Relaxation rate of a birth–death process with stimulated and spontaneous emission

A count n = 0, 1, 2, … rises by one at rate b(n) = 3(n + 1) (stimulated and spontaneous emission) and falls by one at rate d(n) = 6n + 6n/(n² + 9) (decay + substrate-inhibited removal). Bound the generator's gap Δ, with no cut-off on n.

Bounds are rounded outwards (lower ones down, upper ones up), and the constant B in Hardy's inequality is rounded up. Percentages come from the printed bounds.

For any observable f, the differences f(n+1) − f(n) decay under a tridiagonal matrix whose row n is −d(n), a(n) = b(n) + d(n+1), −b(n+1). Constants drop out, so its lowest level is Δ. A positive trial vector with successive ratios v(n) gives Chen's Barta-type bound Δ ≥ inf κ(n), κ = a(n) − d(n)/v(n−1) − b(n+1)v(n).
With v = 1, κ = (3n⁴ + 6n³ + 51n² + 48n + 324)/[(n² + 9)(n² + 2n + 10)], and runs 3.6, 216/65, 40/13, 2.96, 2.92, 248/85, 2.92, 2.93, …. Its least value is at n = 5, so Δ ≥ 248/85.
With v = 21/20, κ = (19n⁵ + 416n⁴ + 1157n³ + 6764n² + 8074n + 41580)/[140(n² + 9)(n² + 2n + 10)], and runs 3.3, 3.19, 201/65, 3.11, 3.21, 227/68, …. Its least value is at n = 2, so Δ ≥ 201/65.

From π(n+1)/π(n) = b(n)/d(n+1), the equilibrium π runs 0.538, 0.244, 0.113, 0.054, 0.026, 0.013, 0.0061, 0.0030, …, with median 0. Hardy's inequality gives Δ ≥ 1/(4B), where B is the largest product of a tail's probability and the resistance Σ1/(πb) between it and the median. From the unrounded π, the largest is 0.462 × 0.620 for n ≥ 1. So Δ ≥ 1/(4 × 0.287) ≥ 0.871.

To force κ ≥ x, take p(n) = b(n+1)v(n) from the pivots p(n) = a(n) − x − b(n)d(n)/p(n−1). Long values of b, d and a are shown to five digits, but used unrounded:
n | b | d | a | p at x = 3.23, rounded down | at 3.24, up
0 | 3 | 0 | 9.6 | 6.37 | 6.36
1 | 6 | 6.6 | 246/13 | 9.476 | 9.457
2 | 9 | 168/13 | 28 | 12.49 | 12.47
3 | 12 | 19 | 36.96 | 15.47 | 15.44
4 | 15 | 24.96 | 780/17 | 18.45 | 18.4
5 | 18 | 525/17 | 54.8 | 21.44 | 21.35
6 | 21 | 36.8 | 1848/29 | 24.44 | 24.29
7 | 24 | 1239/29 | 5304/73 | 27.47 | 27.21
8 | 27 | 3552/73 | 81.6 | 30.54 | 30.08
9 | 30 | 54.6 | 9870/109 | 33.68 | 32.86
10 | 33 | 6600/109 | 6468/65 | 36.94 | 35.46
11 | 36 | 4323/65 | 1844/17 | 40.42 | 37.72
12 | 39 | 1232/17 | 10452/89 | 44.28 | 39.27
13 | 42 | 6981/89 | 126.41 | 48.78 | 39.28
14 | 45 | 84.410 | 1760/13 | 54.28 | 35.45
15 | 48 | 1175/13 | 144.36 | 61.2 | 18.74
16 | 51 | 96.362 | 153.34 | – | −112.1
As p(15) ≥ (6/5)b(16), continue with v = 6/5. Then κ(16 + j) − 3.23 ≥ (40j⁵ + 3137j⁴ + 98942j³ + 1566787j² + 12440562j + 39567090)/[100(j² + 32j + 265)(j² + 34j + 298)] ≥ 0, so Δ ≥ 3.23. The pivot −112.1 shows that a finite block has a level at or below 3.24, so Δ ≤ 3.24.

The same two tests, with x optimized:
pivots kept | tail v | Δ ≥ | Δ ≤ | width over the best upper bound | seconds
3 | 21/20 | 3.11 | 5.09 | 61% | 0.1
7 | 51/50 | 3.2311 | 3.53 | 9.2% | 0.1
10 | 51/50 | 3.2325 | 3.306 | 2.3% | 0.1
14 | 51/50 | 3.23414 | 3.2438 | 0.30% | 0.1
17 | 51/50 | 3.23439 | 3.2363 | 0.059% | 0.1
21 | 51/50 | 3.23445 | 3.23464 | 0.0059% | 0.1
24 | 51/50 | 3.23445 | 3.23449 | 0.0012% | 0.1

So 3.23445 ≤ Δ ≤ 3.23449, a width of 0.0012% of the upper bound. Hardy reaches 27% of that bound, and v = 21/20 reaches 96%. The test function n has ⟨b⟩/Var n ≈ 5.65/1.74, about 1.00 times that bound (uncertified).